The order of the low levels of H₅³⁺ (flat bow tie, R = 1.25 bohr)

Two electrons move in the continuum around fixed nuclei: the equilateral triangles H(1)–H(2)–H(3) and H(1)–H(4)–H(5), of side R, point in opposite directions from H(1), in one plane, with H(2) on the same side as H(4), where R = 1.25. In atomic units Ĥ = h₁ + h₂ + 1/r₁₂, with h = −∇²/2 − 1/r_H(1) − 1/r_H(2) − 1/r_H(3) − 1/r_H(4) − 1/r_H(5). Energies omit the nuclear repulsion, 6·1/1.25 + 2·1/2.165 + 2·1/2.5 ≈ 6.524. The point group is D2h, with H(1) at (0, 0, 0) and H(2) at (−1.08, 0.63, 0) and the others placed by symmetry. Levels are numbered 1¹Ag, 2¹Ag, … in each sector. How much of their order can be proved?

Bounds are rounded outwards (lower ones down, upper ones up). Gaps come from the printed numbers.

The states of h below −0.674 are counted by the eigenvalues above 1 of its Birman–Schwinger kernel. Expanding that in 1425 Sturmians, with a bound on the rest, shows that eigenvalue number 28 is at most 0.977, so there are only 27: 7×ag + 5×b₃u + 4×b₂u + 4×b₁u + 2×b₁g + 2×b₂g + 2×b₃g + au. Gaussian orbitals |i⟩ approximate those, and b₁u + 3×ag + b₂u + b₁g + b₂g + b₃g + b₃u more allow for correlation. Bounds on their residuals prove h ≥ Σ eᵢ|i⟩⟨i| − 0.674(1 − P), where P projects on all 36. These are the main ones used below, with their radius about the centre of charge, their mean inverse distance from each kind of centre (which shows where they sit) and their e:

orbital | √⟨r²⟩ | ⟨1/r_H(1)⟩ | ⟨1/r_H(2)⟩ | e
1ag | 1.11 | 1.34 | 0.82 | −3.529
1b₃u | 1.53 | 0.79 | 0.85 | −2.697
1b₂u | 1.67 | 0.74 | 0.69 | −2.195
1b₁u | 1.82 | 0.70 | 0.56 | −1.895
2ag | 2.1 | 0.87 | 0.61 | −1.748
1b₁g | 2.0 | 0.58 | 0.68 | −1.616
3ag | 2.5 | 0.50 | 0.49 | −1.411
1b₂g | 2.5 | 0.48 | 0.47 | −1.296
2b₃u | 3.2 | 0.41 | 0.41 | −1.204

Without repulsion a configuration has its bare energy, the sum of its e. A state with an electron outside P is only known to lie above −3.529 − 0.674 = −4.203, a ceiling on every bound from these orbitals. Bazley's projection restores part of the repulsion: by Cauchy–Schwarz, 1/r₁₂ is at least the operator that is (Q r₁₂ Q)⁻¹ on a set Q of configurations and 0 elsewhere, so that replacement lowers every level. Here Q holds all 1296 products, and the true Ĥ in the same space gives upper bounds (35 s). Each gap is relative to the level's distance below the one-electron ion at −3.528.

level | leading configuration (uncertified) | its bare energy | lower | upper | gap
1¹Ag | (1ag)² 96% | −3.529 − 3.529 = −7.058 | −6.270 | −6.231 | 1.4%
1³B₃u | 1ag 1b₃u 99% | −3.529 − 2.697 = −6.226 | −5.700 | −5.690 | 0.46%
1¹B₃u | 1ag 1b₃u 96% | −3.529 − 2.697 = −6.226 | −5.437 | −5.383 | 2.9%
1³B₂u | 1ag 1b₂u 98% | −3.529 − 2.195 = −5.724 | −5.201 | −5.180 | 1.3%
1¹B₂u | 1ag 1b₂u 94% | −3.529 − 2.195 = −5.724 | −5.070 | −5.012 | 3.9%
1³B₁u | 1ag 1b₁u 97% | −3.529 − 1.895 = −5.424 | −4.912 | −4.900 | 0.87%
1¹B₁u | 1ag 1b₁u 93% | −3.529 − 1.895 = −5.424 | −4.823 | −4.798 | 2.0%
2¹Ag | (1b₃u)² 71% | −2.697 − 2.697 = −5.394 | −4.823 | −4.791 | 2.5%
1³Ag | 1ag 2ag 95% | −3.529 − 1.748 = −5.277 | −4.796 | −4.782 | 1.1%
1¹B₁g | 1ag 1b₁g 80% | −3.529 − 1.616 = −5.145 | −4.671 | −4.656 | 1.3%
1³B₁g | 1ag 1b₁g 95% | −3.529 − 1.616 = −5.145 | −4.658 | −4.639 | 1.7%
3¹Ag | 1ag 2ag 60% | −3.529 − 1.748 = −5.277 | −4.652 | −4.616 | 3.3%
2³Ag | 1ag 3ag 94% | −3.529 − 1.411 = −4.940 | −4.516 | −4.501 | 1.5%
4¹Ag | 1ag 3ag 71% | −3.529 − 1.411 = −4.940 | −4.473 | −4.434 | 4.3%
1¹B₂g | 1ag 1b₂g 88% | −3.529 − 1.296 = −4.825 | −4.420 | −4.405 | 1.7%
1³B₂g | 1ag 1b₂g 94% | −3.529 − 1.296 = −4.825 | −4.416 | −4.401 | 1.7%
2³B₃u | 1ag 2b₃u 95% | −3.529 − 1.204 = −4.733 | −4.392 | −4.383 | 1.1%
2³B₁g | 1b₃u 1b₂u 97% | −2.697 − 2.195 = −4.892 | −4.385 | −4.366 | 2.3%
2¹B₃u | 1ag 2b₃u 89% | −3.529 − 1.204 = −4.733 | −4.371 | −4.352 | 2.3%

The same calculation puts every other level at −4.333 or above, so exactly 10·1 + 9·3 = 37 states lie lower, counting each level's spin and spatial degeneracy. The proved order is 1¹Ag < 1³B₃u < 1¹B₃u < 1³B₂u < 1¹B₂u < 1³B₁u < {1¹B₁u, 2¹Ag, 1³Ag} < {1¹B₁g, 1³B₁g, 3¹Ag} < 2³Ag < 4¹Ag < {1¹B₂g, 1³B₂g} < {2³B₃u, 2³B₁g, 2¹B₃u}, with chains of overlapping enclosures in braces. Within braces, 1¹B₁u lies below 1³Ag; 1¹B₁g lies below 3¹Ag; 2³B₃u lies below 2¹B₃u. Repulsion puts 1¹B₁g below 3¹Ag, although 1ag 1b₁g starts 0.132 above 1ag 2ag.

Separate Temple–Lehmann bounds with correlated Gaussians, listed only where they beat Bazley's and at least halve the gap, narrow 1¹Ag to [−6.2365653, −6.2365351], 1³B₃u to [−5.6915318, −5.6915017], 1¹B₃u to [−5.3914705, −5.3913933], 2¹Ag to [−4.7999, −4.7952] and 3¹Ag to [−4.6307, −4.6233]. That sharpens the order to 1¹Ag < 1³B₃u < 1¹B₃u < 1³B₂u < 1¹B₂u < 1³B₁u < {1¹B₁u, 2¹Ag, 1³Ag} < {1¹B₁g, 1³B₁g} < 3¹Ag < 2³Ag < 4¹Ag < {1¹B₂g, 1³B₂g} < {2³B₃u, 2³B₁g, 2¹B₃u}. Within braces, 1¹B₁u lies below 1³Ag; 2³B₃u lies below 2¹B₃u.

Where one configuration makes up at least half of both a triplet and a singlet of the same symmetry, the best of these enclosures test Hund's rule. The means are those of the pure configuration in each spin:

configuration | levels | ⟨r₁₂⟩ | ⟨1/r₁₂⟩ | singlet − triplet | lower level
1ag 1b₃u | 1³B₃u, 1¹B₃u | 2.07, 1.41 | 0.552, 0.918 | [0.3000312, 0.3001385] | triplet
1ag 1b₂u | 1³B₂u, 1¹B₂u | 2.05, 1.66 | 0.563, 0.783 | [0.110, 0.189] | triplet
1ag 1b₁u | 1³B₁u, 1¹B₁u | 2.12, 1.84 | 0.548, 0.701 | [0.077, 0.114] | triplet
1ag 2ag | 1³Ag, 3¹Ag | 2.23, 2.11 | 0.525, 0.724 | [0.1513, 0.1727] | triplet
1ag 1b₁g | 1³B₁g, 1¹B₁g | 2.18, 2.13 | 0.532, 0.618 | [−0.032, 0.002] | undecided
1ag 3ag | 2³Ag, 4¹Ag | 2.54, 2.51 | 0.458, 0.507 | [0.028, 0.082] | triplet
1ag 1b₂g | 1³B₂g, 1¹B₂g | 2.58, 2.55 | 0.454, 0.489 | [−0.019, 0.011] | undecided
1ag 2b₃u | 2³B₃u, 2¹B₃u | 3.21, 3.19 | 0.371, 0.420 | [0.012, 0.040] | triplet